Building the Kantorovich potential of three electrons on 8 sites of a triangular lattice

A finite lattice model has three electrons, at most one per site. Along two unit vectors at 60°, the sites are A (2,0), B (1,1), C (1,2), D (2,2), E (3,2), F (0,3), G (1,3), H (3,3):

   A
  B
   C D E
  F G   H

The screened pair energy 200 exp(−r/5)/r is rounded to w = 164, 82, 67, 45, 37, 29, 27 at squared distances r² = 1, 3, 4, 7, 9, 12, 13. The mean occupations are ρ = A 0.2, B 0.3, C 0.7, D 0.4, E 0.2, F 0.4, G 0.6, H 0.2. A plan is a mixture of configurations (lists of occupied sites) with these means, and V is the least mean repulsion of any plan. No quantum state with these occupations has less.

The pair energies are
    B   C   D   E   F   G   H
A 164  82  67  45  45  45  27
B     164  82  45  82  67  29
C         164  67 164 164  45
D             164  82 164  82
E                  45  82 164
F                     164  37
G                          67

Given any potential u on the sites, call a configuration's repulsion minus its sum of u its net energy. If c is the lowest of the 56 net energies, averaging gives V ≥ c + Σ u_i ρ_i. Start from the Hartree potential Σ_{j≠i} w_ij ρ_j, rounded: u = A 193, B 268, C 318, D 333, E 235, F 296, G 305, H 166. The lowest is BDF, with c = 246 − 268 − 333 − 296 = −651, so V ≥ −651 + 856.4 = 205.4.

If every lowest configuration has at most k electrons in a set S, but ρ(S) > k, raising u on S by δ gains δ(ρ(S) − k), until a fuller configuration ties. Each step scans many sets for an S with a large gain. It lists the configurations that are lowest, then one that ties with them soonest and its present net energy.
1. S = CGH has ρ = 1.5 but gets none from BDF. BEG has 1 there, at 194 − 268 − 235 − 305 = −614, so δ = 37. Now u = (193, 268, 355, 333, 235, 296, 342, 203), c = −651, V ≥ 260.9.
2. S = AC has ρ = 0.9 but gets none from BDF, BEG. ADF has 1 there, at 194 − 193 − 333 − 296 = −628, so δ = 23. Now u = (216, 268, 378, 333, 235, 296, 342, 203), c = −651, V ≥ 281.6.
3. S = CDFG has ρ = 2.1 but gets at most 2 from ADF, BDF, BEG. CDF has 3 there, at 410 − 378 − 333 − 296 = −597, so δ = 54. Now u = (216, 268, 432, 387, 235, 350, 396, 203), c = −759, V ≥ 287.
4. S = EG has ρ = 0.8 but gets none from ADF, BDF, CDF. CGH has 1 there, at 276 − 432 − 396 − 203 = −755, so δ = 4. Now u = (216, 268, 432, 387, 239, 350, 400, 203), c = −759, V ≥ 290.2.
5. S = ABC has ρ = 1.2 but gets 1 from ADF, BDF, CDF, CGH. ACG has 2 there, at 291 − 216 − 432 − 400 = −757, so δ = 2. Now u = (218, 270, 434, 387, 239, 350, 400, 203), c = −761, V ≥ 290.6.
6. S = E has ρ = 0.2 but gets none from ACG, ADF, BDF, CDF, CGH. CEG has 1 there, at 313 − 434 − 239 − 400 = −760, so δ = 1. Now u = (218, 270, 434, 387, 240, 350, 400, 203), c = −761, V ≥ 290.8.

The lowest configurations can now be mixed into ρ, and such a plan attains the bound:
probability | configuration | repulsion | sum of u
0.3 | BDF | 82 + 82 + 82 = 246 | 1007
0.2 | ACG | 82 + 45 + 164 = 291 | 1052
0.2 | CEG | 67 + 164 + 82 = 313 | 1074
0.2 | CGH | 164 + 45 + 67 = 276 | 1037
0.1 | CDF | 164 + 164 + 82 = 410 | 1171
Hence V = 0.3·246 + 0.2·291 + 0.2·313 + 0.2·276 + 0.1·410 = 290.8, which is 137.3 below the mean field, Σ_{i<j} w_ij ρ_i ρ_j = 428.1. Relative to that 137.3, the gap was 62% initially, 22% after step 1, 2.8% after step 3 and 0.15% after step 5.